Testing ten moments of two boson modes

The a are boson annihilation operators. Does any state have these means?
  (a) ⟨a₁⟩ = 0.4, ⟨a₁²⟩ = 0, ⟨a₁a₂⟩ = −0.1, ⟨a₁²a₂⟩ = 0, ⟨a₁†a₁⟩ = 0.9, ⟨a₂†a₁⟩ = −1.1, ⟨a₂†a₂⟩ = 0.7, ⟨a₁†a₁a₂⟩ = −0.1, ⟨a₂†a₁²a₂⟩ = 0.2, ⟨a₁†a₂†a₁a₂⟩ = 0.4
  (b) ⟨a₁⟩ = −0.6, ⟨a₁²⟩ = 0.1, ⟨a₁a₂⟩ = −0.05, ⟨a₁²a₂⟩ = 0.8, ⟨a₁†a₁⟩ = 0.75, ⟨a₂†a₁⟩ = 0.5, ⟨a₂†a₂⟩ = 0.75, ⟨a₁†a₁a₂⟩ = 0.3, ⟨a₂†a₁²a₂⟩ = −0.4, ⟨a₁†a₂†a₁a₂⟩ = 0.45
  (c) ⟨a₁⟩ = 0, ⟨a₁²⟩ = −0.4, ⟨a₁a₂⟩ = −0.05, ⟨a₁²a₂⟩ = 0.1, ⟨a₁†a₁⟩ = 0.75, ⟨a₂†a₁⟩ = −0.5, ⟨a₂†a₂⟩ = 0.85, ⟨a₁†a₁a₂⟩ = 0.4, ⟨a₂†a₁²a₂⟩ = −0.5, ⟨a₁†a₂†a₁a₂⟩ = 0.05
  (d) ⟨a₁⟩ = 0.75, ⟨a₁²⟩ = 0.1, ⟨a₁a₂⟩ = 0.1, ⟨a₁²a₂⟩ = 0, ⟨a₁†a₁⟩ = 0.65, ⟨a₂†a₁⟩ = 0.5, ⟨a₂†a₂⟩ = 0.5, ⟨a₁†a₁a₂⟩ = 0, ⟨a₂†a₁²a₂⟩ = 0, ⟨a₁†a₂†a₁a₂⟩ = 0.2

(a) For A = x₁ + x₂·a₁ + x₃·a₁†a₂† + x₄·a₂†a₁ with real x, every state has ⟨A†A⟩ = xᵀMx ≥ 0. Here Mᵢⱼ is the real part of ⟨Oᵢ†Oⱼ⟩, for the operators O in A. The given means are real, so the adjoint of each operator has the same mean:
  M₁₁ = 1; M₁₂ = ⟨a₁⟩; M₁₃ = ⟨a₁a₂⟩; M₁₄ = ⟨a₂†a₁⟩
  M₂₂ = ⟨a₁†a₁⟩; M₂₃ = ⟨a₁²a₂⟩; M₂₄ = ⟨a₁†a₁a₂⟩
  M₃₃ = 1 + ⟨a₁†a₁⟩ + ⟨a₂†a₂⟩ + ⟨a₁†a₂†a₁a₂⟩; M₃₄ = ⟨a₁²⟩ + ⟨a₂†a₁²a₂⟩
  M₄₄ = ⟨a₁†a₁⟩ + ⟨a₁†a₂†a₁a₂⟩
With the given numbers, M = [[1, 0.4, −0.1, −1.1], [0.4, 0.9, 0, −0.1], [−0.1, 0, 3, 0.2], [−1.1, −0.1, 0.2, 1.3]]. No principal 2 × 2 minor is negative. Completing squares,
  10xᵀMx = (1/9)(4x₁ + 9x₂ − x₄)² + (1/30)(−x₁ + 30x₃ + 2x₄)² + (2/12915)(−236x₁ + 287x₄)² − (751/1722)x₁².

The squared forms are independent, so a negative coefficient makes xᵀMx negative for some x, and no state has these means. For example, A = 3 − a₁ + 2a₂†a₁ demands 9 − 6⟨a₁⟩ + 12⟨a₂†a₁⟩ + 5⟨a₁†a₁⟩ − 4⟨a₁†a₁a₂⟩ + 4⟨a₁†a₂†a₁a₂⟩ ≥ 0, but 9 − 6·0.4 + 12·(−1.1) + 5·0.9 − 4·(−0.1) + 4·0.4 = −0.1.

(b) With the given numbers, M = [[1, −0.6, −0.05, 0.5], [−0.6, 0.75, 0.8, 0.3], [−0.05, 0.8, 2.95, −0.3], [0.5, 0.3, −0.3, 1.2]]. Completing squares,
  20xᵀMx = (1/6)(5x₁ + 3x₂ − 3x₃ + 12x₄)² + (1/54)(−29x₁ + 27x₂ + 35x₃)² + (1/189)(7x₁ + 548x₃)² − (32636/21)x₃².

No state has these means: A = 2 + 2a₁ − a₂†a₁ − a₁†a₂† demands 5 + 8⟨a₁⟩ − 4⟨a₁a₂⟩ − 4⟨a₂†a₁⟩ + 2⟨a₁²⟩ + 6⟨a₁†a₁⟩ + ⟨a₂†a₂⟩ − 4⟨a₁²a₂⟩ − 4⟨a₁†a₁a₂⟩ + 2⟨a₂†a₁²a₂⟩ + 2⟨a₁†a₂†a₁a₂⟩ ≥ 0, but 5 + 8·(−0.6) − 4·(−0.05) − 4·0.5 + 2·0.1 + 6·0.75 + 0.75 − 4·0.8 − 4·0.3 + 2·(−0.4) + 2·0.45 = −0.45.

(c) With the given numbers, M = [[1, 0, −0.05, −0.5], [0, 0.75, 0.1, 0.4], [−0.05, 0.1, 2.65, −0.9], [−0.5, 0.4, −0.9, 0.8]]. Completing squares,
  20xᵀMx = (1/15)(15x₂ + 2x₃ + 8x₄)² + (1/20)(20x₁ − x₃ − 10x₄)² + (1/6060)(−587x₃ + 202x₄)² − (2109/505)x₃².

No state has these means: A = 3 − 3a₁ + 5a₂†a₁ + 2a₁†a₂† demands 13 − 18⟨a₁⟩ + 12⟨a₁a₂⟩ + 30⟨a₂†a₁⟩ + 20⟨a₁²⟩ + 38⟨a₁†a₁⟩ + 4⟨a₂†a₂⟩ − 12⟨a₁²a₂⟩ − 30⟨a₁†a₁a₂⟩ + 20⟨a₂†a₁²a₂⟩ + 29⟨a₁†a₂†a₁a₂⟩ ≥ 0, but 13 + 12·(−0.05) + 30·(−0.5) + 20·(−0.4) + 38·0.75 + 4·0.85 − 12·0.1 − 30·0.4 + 20·(−0.5) + 29·0.05 = −0.45.

(d) With the given numbers, M = [[1, 0.75, 0.1, 0.5], [0.75, 0.65, 0, 0], [0.1, 0, 2.35, 0.1], [0.5, 0, 0.1, 0.85]]. Completing squares,
  20xᵀMx = (1/13)(15x₁ + 13x₂)² + (1/17)(10x₁ + 2x₃ + 17x₄)² + (1/13515)(14x₁ + 795x₃)² − (33119/10335)x₁².

No state has these means: A = 2 − 2a₁ − a₂†a₁ demands 4 − 8⟨a₁⟩ − 4⟨a₂†a₁⟩ + 5⟨a₁†a₁⟩ + 4⟨a₁†a₁a₂⟩ + ⟨a₁†a₂†a₁a₂⟩ ≥ 0, but 4 − 8·0.75 − 4·0.5 + 5·0.65 + 0.2 = −0.55.